Model of an ion on its first red and second blue sidebands with a Stark term: bounds on ⟨σz⟩

A doublet (σz = ±1, σ₊ = σ₋† = |↑⟩⟨↓|) couples to an untruncated oscillator a. In units of a's quantum,
H = a†a + 0.25σz + 0.25σz a†a + (aσ₊ + a†σ₋) + 0.2(a†²σ₊ + a²σ₋).
Enclose ⟨σz⟩ in the lowest of the states that H connects to |0,↓⟩ (no quanta).

Bounds are rounded outwards (lower ones down, upper ones up), and pivots are rounded down. Widths come from the printed numbers.

aσ₊ annihilates |0,↓⟩, and a†²σ₊ and a†σ₋ alternately generate |0,↓⟩, |2,↑⟩, |3,↓⟩, |5,↑⟩, |6,↓⟩, …. In this chain d(n) = ⟨n|H|n⟩ and β(n) = ⟨n−1|H|n⟩², counting sites from 0.
|3j,↓⟩: d(2j) = 3j − 0.25 − 0.25(3j) = 2.25j − 0.25, β(2j) = 3j.
|3j+2,↑⟩: d(2j+1) = (3j+2) + 0.25 + 0.25(3j+2) = 3.75j + 2.75, β(2j+1) = 0.04(3j+2)(3j+1).
Thus d = −0.25, 2.75, 2, 6.5, 4.25, 10.25, 6.5, 14, … and β = 0, 0.08, 3, 0.8, 6, 2.24, 9, 4.4, ….

The lowest state is a trial state for H + εσz, whose lowest level therefore obeys E(ε) ≤ E(0) + ε⟨σz⟩. So E(0) is needed from above, and E(±ε) from below. The state ψ = (100, −17, 14, −2, 1) has Σψ² = 10490 and Σdψ² = −2500 + 794.75 + 392 + 26 + 4.25 = −1283, and the links subtract 2(1700√0.08 + 238√3 + 28√0.8 + 2√6) ≥ 1846, so ⟨H⟩ ≤ (−1283 − 1846)/10490 ≤ −0.2982. Its own value of σz, (−10000 + 289 − 196 + 4 − 1)/10490 ≈ −0.944, is no bound.

For ε = 0.05, d(2j) = 2.25j − 0.3 and d(2j+1) = 3.75j + 2.8. For any weight q > 0, a link can lower the energy by at most qψ(n)² + (β/q)ψ(n−1)², by a completed square. So H ≥ diag R, with R(n) = d(n) − q(n) − β(n+1)/q(n+1) and q(0) = 0. The weights q(2j) = 0.625(3j) and q(2j+1) = 0.625(3j+2) give
R(2j) = 2.25j − 0.3 − 0.625(3j) − 0.064(3j+1) = 0.183j − 0.364,
R(2j+1) = 3.75j + 2.8 − 0.625(3j+2) − 1.6 = 1.875j − 0.05.
Beyond site 4, R(n) ≥ R(6) = 0.185 ≥ x = −0.3459, so there the pivots of H − x, eliminated inwards by p(n) = d(n) − x − β(n+1)/p(n+1), are at least q(n). From q(5) = 5, rounding down:
p(4): 4.5459 − 2.24/5 → 4.0979
p(3): 6.8959 − 6/4.0979 → 5.4317
p(2): 2.2959 − 0.8/5.4317 → 2.1486
p(1): 3.1459 − 3/2.1486 → 1.7496
p(0): 0.0459 − 0.08/1.7496 → 0.0001
All are positive, so E(0.05) ≥ −0.3459.

For ε = −0.05, d(2j) = 2.25j − 0.2 and d(2j+1) = 3.75j + 2.7. The same q gives R(2j) = 0.183j − 0.264 and R(2j+1) = 1.875j − 0.15. Beyond site 4, R(n) ≥ R(6) = 0.285 ≥ x = −0.2516, and from q(5) = 5:
p(4): 4.5516 − 2.24/5 → 4.1036
p(3): 6.7016 − 6/4.1036 → 5.2394
p(2): 2.3016 − 0.8/5.2394 → 2.1489
p(1): 2.9516 − 3/2.1489 → 1.5555
p(0): 0.0516 − 0.08/1.5555 → 0.0001
So E(−0.05) ≥ −0.2516.

Hence ⟨σz⟩ ≥ (−0.3459 + 0.2982)/0.05 = −0.954 and ⟨σz⟩ ≤ (−0.2982 + 0.2516)/0.05 = −0.932. With more digits in the energies:
last site kept | ε | lower | upper | width/range of σz
2 | ±0.1 | −1.00 | −0.88 | 0.060
2 | ±0.01 | −1.40 | −0.48 | 0.46
2 | ±0.001 | −5.48 | 3.60 | 4.5
4 | ±0.1 | −0.950 | −0.935 | 0.0075
4 | ±0.01 | −0.951 | −0.935 | 0.0080
4 | ±0.001 | −1.02 | −0.87 | 0.075
9 | ±0.1 | −0.949 | −0.936 | 0.0065
9 | ±0.01 | −0.9439 | −0.9425 | 7.0e-4
9 | ±0.001 | −0.94326 | −0.94313 | 6.5e-5

The curvature −E″(0) ≈ 0.13 adds about 0.13|ε| to the width at small ε, while errors in the energies are divided by |ε|. From the row with last site 9 and ε = ±0.001, −0.94326 ≤ ⟨σz⟩ ≤ −0.94313.